Saturation field of competing exchange on the pendant-spin triakis triangular lattice, J = (0.8, 0.6, −1, 1)

Spins 1/2 sit on the infinite triakis triangular lattice with one extra site hanging from every site. Its 2D cell has six sites (A, B1, B2, C, D1, D2), and A(1,0) is A shifted by (1,0) cells. Each cell's twelve bonds form four symmetry classes:
class 1, J₁ = 0.8: A–A(1,0), A–A(0,1), A–A(1,−1) (making a connected net)
class 2, J₂ = 0.6: A–B1, A–B1(−1,0), A–B1(0,−1), A–B2, A–B2(1,0), A–B2(0,1) (making a connected net)
class 3, J₃ = −1: A–C (to the pendant sites, making dimers)
class 4, J₄ = 1: B1–D1, B2–D2 (to the pendant sites, making dimers)
H = Σ J Sᵢ·Sⱼ − h Σ Sᶻᵢ counts each bond once, with ħ = 1. Bound h*, the least h at which the fully polarized state is a ground state.

Bounds are rounded outwards (lower ones down, upper ones up). Gaps come from the printed bounds.

Let p₁, p₂, p₃, p₄ average the singlet projector Π = 1/4 − S·S by class, and n average ν = 1/2 − Sᶻ. A cell's energy exceeds the polarized state's by −2.4 p₁ − 3.6 p₂ + p₃ − 2p₄ + 6hn. Since 0 ≤ Πᵢⱼ ≤ νᵢ + νⱼ, and the antiferromagnetic couplings sum to 8.4 at A, 2.8 at B1, 0 at C and 1 at D1, h* ≤ 8.4.

Give a magnon, or one flipped spin, the amplitudes u = 10, −1, −1, 1, 0, 0 on A, B1, B2, C, D1, D2, changing sign with each step along the second axis. A bond's Π is then (Δu)²/2, and by class Σ(Δu)² is 2 × 20² = 800, 2 × 9² + 4 × 11² = 646, 81 and 2 × 1² = 2. So h* ≥ (0.8 × 800 + 0.6 × 646 − 81 + 2)/(2 × 103) = 4743/1030 > 4.604.

This optimized state lies below the polarized one for h under its entry, by interval arithmetic.
state | h* ≥
one magnon, with Bloch phases (120°, −120°) per cell | 4.945
A search for compact bound states of two, three or four magnons found none that beats one magnon.

Spread the coefficients of −2.4 p₁ − 3.6 p₂ + p₃ − 2p₄ + 6hn over a cluster to make an operator W, perhaps with added terms whose weights cancel over equivalent places. If W ≥ 0, then summing its symmetry copies shows that no state lies below the polarized one, so h* ≤ h. Here is one of 3 clusters tried with tuned weights, the best trade-off of bound and simplicity in its size range:
I, B1 with its four neighbours and three further sites: B1, D1, A, A(1,0), A(0,1), C, C(1,0), C(0,1)
The table has the best h at which a search by Newton's method certified each, to 0.001, with the number of free weights in brackets.
cluster | sites | equal weights | tuned weights | added pair terms | added three-site terms | gap relative to 4.945 | seconds
I | 8 | 4.946 | none free | none free | none free | 0.020% | 0.2

At h = 4.95, number the sites of I from 1 to 8 and share out these weights evenly:
Π, class 1, total −2.4: −2.4 over 3–4, 3–5, 4–5
Π, class 2, total −3.6: −3.6 over 1–3, 1–4, 1–5
Π, class 3, total 1: 1 over 3–6, 4–7, 5–8
Π, class 4, total −2: −2 over 1–2
ν, A sites, total 4.95: 4.95 over 3, 4, 5
ν, B sites, total 9.9: 9.9 over 1
ν, C sites, total 4.95: 4.95 over 6, 7, 8
ν, D sites, total 9.9: 9.9 over 2
With 1 to 6 flipped spins, W's lowest levels are 0.0014, 1.1, 2.6, 4.2, 5.9, 8.0, and no other sector of flipped spins goes below the least of them. Interval Cholesky factorization proves W ≥ 0.0013 outside the polarized state, where it vanishes, so h* ≤ 4.95. The table's 4.946 comes from a separate certificate at that h, with equal weights.

The best upper bound is the table's entry for I with equal weights, whose certificate isn't printed. So 4.945 ≤ h* ≤ 4.946. The two sides are only 0.001 apart.